Temple and Lehmann bounds for the Deutsch potential in the s wave

In the continuum in three dimensions, H = −½∇² + V(r) in atomic units, with V(r) = −(1 − e^(−r))/r. Bound the lowest level E with ℓ = 0, using N-term polynomials in r times r e^(−0.5r) or in r² times r e^(−0.09r²) as reduced radial functions. Errors are relative to the binding energy.

Bounds are rounded outwards (lower ones down, upper ones up), and Temple's parameter ρ is rounded down. Errors and the gap come from the printed numbers.

Temple's bound, E ≥ ⟨H⟩ − σ²/(ρ − ⟨H⟩) with σ² = ⟨H²⟩ − ⟨H⟩², follows from (H − E)(H − ρ) ≥ 0. It needs a ρ above ⟨H⟩ and no higher than the rest of this sector's spectrum. Interval arithmetic shows V ≥ −0.0132 − 0.93/r. That Coulomb potential, a constant plus ½[−b/r] with b = 1.86, adds ½[−b²/(2n + 2)²] to that constant for n nodes. It therefore has its second level at −0.0132 + ½[−(1.86/4)²] ≈ −0.1213, so take ρ = −0.122. For reference, node counting gives −0.25623177 < E < −0.25623176. The tables give the N-term Ritz upper bound, that state's variance and Temple bound, and Lehmann's lower bound. Brackets give errors from the middle of the node count's interval.

For u = r e^(−0.5r), Hu/u = −0.5/r − 0.125 + e^(−r)/r. ⟨1/r⟩ = 1/2 = 0.5 and ⟨e^(−r)/r⟩ = 1/8 = 0.125, so ⟨H⟩ ≈ −0.250000. The square is 0.25/r² + 0.125/r + 0.015625 − e^(−r)/r² − 0.25e^(−r)/r + e^(−2r)/r², so ⟨H²⟩ ≈ 0.125000 + 0.062500 + 0.015625 − 0.250000 − 0.031250 + 0.166667 ≈ 0.088542 and σ² ≈ 0.026042. Temple subtracts 0.026042/0.12800 ≈ 0.2035.
With u normalized and ru added, the matrices of 1, H and H² are S ≈ [[1, 3], [3, 12]], H ≈ [[−0.25, −0.75], [−0.75, −2.3125]] and G ≈ [[0.0885417, 0.133681], [0.133681, 0.677662]]. From the unrounded entries, Ritz's equation is λ² + 0.270833λ + 0.00520833 ≈ 0. Lehmann's bound, the best Temple bound in the span, is the root below ρ of det(G − ρH − λ(H − ρS)), here λ² − 1.73709λ − 0.545161 ≈ 0.
N | Ritz | its σ² | its Temple bound | Lehmann
1 | −0.2500 (2.4%) | 0.0260 | −0.454 (77%) | −0.454 (77%)
2 | −0.2500 (2.4%) | 0.0260 | −0.454 (77%) | −0.272 (6.2%)
3 | −0.2541 (0.83%) | 0.00800 | −0.315 (23%) | −0.2642 (3.1%)
4 | −0.25583 (0.16%) | 0.00134 | −0.2659 (3.8%) | −0.2576 (0.53%)
6 | −0.2562277 (0.0016%) | 0.0000201 | −0.25638 (0.058%) | −0.256319 (0.034%)
8 | −0.2562302 (0.00061%) | 0.0000396 | −0.25653 (0.12%) | −0.256282 (0.020%)
At N = 8 (60 ms), the Ritz state's innermost 1% of probability carries 92% of σ², and its outermost 1% carries under 1%. The node count's ρ = −0.091 would take Lehmann's bound to −0.256270 (0.015%).

For u = r e^(−0.09r²), Hu/u = −1/r + 0.27 − 0.0162r² + e^(−r)/r. ⟨1/r⟩ = 0.6√2/√π ≈ 0.478731, ⟨r²⟩ = 25/3 ≈ 8.33333 and ⟨e^(−r)/r⟩ ≈ 0.0954147, so ⟨H⟩ ≈ −0.248316. The square is 1/r² − 0.54/r + 0.0729 + 0.0324r − 0.008748r² + 0.00026244r⁴ − 2e^(−r)/r² + 0.54e^(−r)/r − 0.0324r e^(−r) + e^(−2r)/r², so ⟨H²⟩ ≈ 0.3600000 − 0.2585146 + 0.0729000 + 0.0861715 − 0.0729000 + 0.0303750 − 0.2759876 + 0.0515239 − 0.0065299 + 0.0799094 ≈ 0.066948 and σ² ≈ 0.005287. Temple subtracts 0.005287/0.1263 ≈ 0.04186.
Adding r²u gives S ≈ [[1, 8.33333], [8.33333, 115.741]], H ≈ [[−0.248316, −2.08308], [−2.08308, −17.0364]] and G ≈ [[0.0669479, 0.568679], [0.568679, 5.54877]]. From the unrounded entries, Ritz's equation is λ² + 0.238869λ − 0.00235001 ≈ 0. Lehmann's is λ² + 0.163384λ − 0.0367563 ≈ 0.
N | Ritz | its σ² | its Temple bound | Lehmann
1 | −0.2483 (3.1%) | 0.00529 | −0.291 (14%) | −0.291 (14%)
2 | −0.2483 (3.1%) | 0.00530 | −0.291 (14%) | −0.291 (14%)
3 | −0.2550 (0.48%) | 0.00187 | −0.270 (5.4%) | −0.268 (4.6%)
4 | −0.2550 (0.48%) | 0.00169 | −0.268 (4.6%) | −0.267 (4.2%)
6 | −0.25593 (0.12%) | 0.000744 | −0.2615 (2.1%) | −0.2611 (1.9%)
8 | −0.25611 (0.048%) | 0.000395 | −0.2591 (1.1%) | −0.2589 (1.0%)
At N = 8 (1.3 s), the Ritz state's innermost 1% of probability carries 39% of σ², and its outermost 1% carries 5%.

With ρ = −0.122, the tables give at best −0.256282 ≤ E ≤ −0.2562302, a gap of 0.020%.